Nucleation of superconductivity in a film in a stepped magnetic field

The linearized Ginzburg–Landau operator H = −∂²/∂x² + (−i∂/∂y − A(x))² + V(x) acts in the continuum strip, with ψ = 0 at x = 0 and ∂ψ/∂x = −½ψ at x = 3.5. The field B = A′ is 0 for 0 < x < 0.5, 2 for 0.5 < x < 1.5 and 2 for 1.5 < x < 3.5, and A(0) = 0. V is −0.5 for 0.5 < x < 1.5, and otherwise 0. Enclose E, the bottom of the spectrum.

Bounds are rounded outwards (lower ones down, upper ones up), and the parabolas' minima are rounded down. Gaps come from the printed numbers.

Here A = 0, 2x − 1 and 2x − 1 in turn. For ψ = e^(iky)f(x), the potential for f is (A − k)² + V, with lowest level E(k).

From above, take f = −27 + 24x − 4x² on 1.5 < x < 3.5, and 0 elsewhere.
x | ∫f² | ∫f′² | ∫Af² | ∫A²f²
1.5 to 3.5 | 512/5 | 224/3 | 1408/3 | 233984/105
The best k is ⟨A⟩ ≈ 4.58333, with energy 0.7292 + 21.7619 − 21.0069 + 0.3125 (the last from the boundary), so E ≤ 1.797.

A ranges from 0 to 6, and beyond those k the potential only rises. In between, E(k) − k² is a minimum of functions linear in k, so it's concave and lies above its chords. Fine step potentials bound E(k) at each node:
k | E(k) ≥ | parabola below E back to the last node (rounded) | its minimum
0 | 3.139 | – | –
1.2 | 1.889 | k² − 2.2417k + 3.1390 | 1.882 at 1.12
1.7 | 1.783 | k² − 3.1120k + 4.1834 | 1.762 at 1.56
2.3 | 1.814 | k² − 3.9483k + 5.6052 | 1.707 at 1.97
3 | 1.878 | k² − 5.2086k + 8.5037 | 1.721 at 2.60
3.8 | 1.770 | k² − 6.9350k + 13.6830 | 1.659 at 3.47
4.2 | 1.659 | k² − 8.2775k + 18.7845 | 1.655 at 4.14
4.4 | 1.617 | k² − 8.8100k + 21.0210 | 1.617 at 4.4
4.6 | 1.597 | k² − 9.1000k + 22.2970 | 1.594 at 4.55
4.7 | 1.598 | k² − 9.2900k + 23.1710 | 1.594 at 4.65
4.9 | 1.629 | k² − 9.4450k + 23.8995 | 1.597 at 4.72
6 | 2.696 | k² − 9.9300k + 26.2760 | 1.624 at 4.97
The weakest stretch, 4.4 to 4.6, gives E ≥ 1.594.

Finite elements at k = 4.635 give E ≤ 1.59710. Adding nodes where the bound is weakest, with each E(k) bounded to five places:
nodes | weakest k | lower | gap/max abs(B) | seconds
2 | 3.04 | −6.1 | 3.8 | 0.06
4 | 1.71 | 0.2 | 0.70 | 0.1
7 | 2.31 | 1.40 | 0.099 | 0.2
11 | 4.70 | 1.5879 | 0.0046 | 0.3
16 | 4.62 | 1.59687 | 1.2e-4 | 0.4
With 16 nodes, the parabolas stay above the unrounded upper bound outside [4.6, 4.66], so any minimizing k lies there.

At k = 4.635, ⟨x⟩ ≈ 2.82, ⟨(A − k)²⟩ ≈ 0.727 and E″ ≈ 0.83, and the regions hold 1.5e-6, 0.0033 and 0.9966 of the state (uncertified).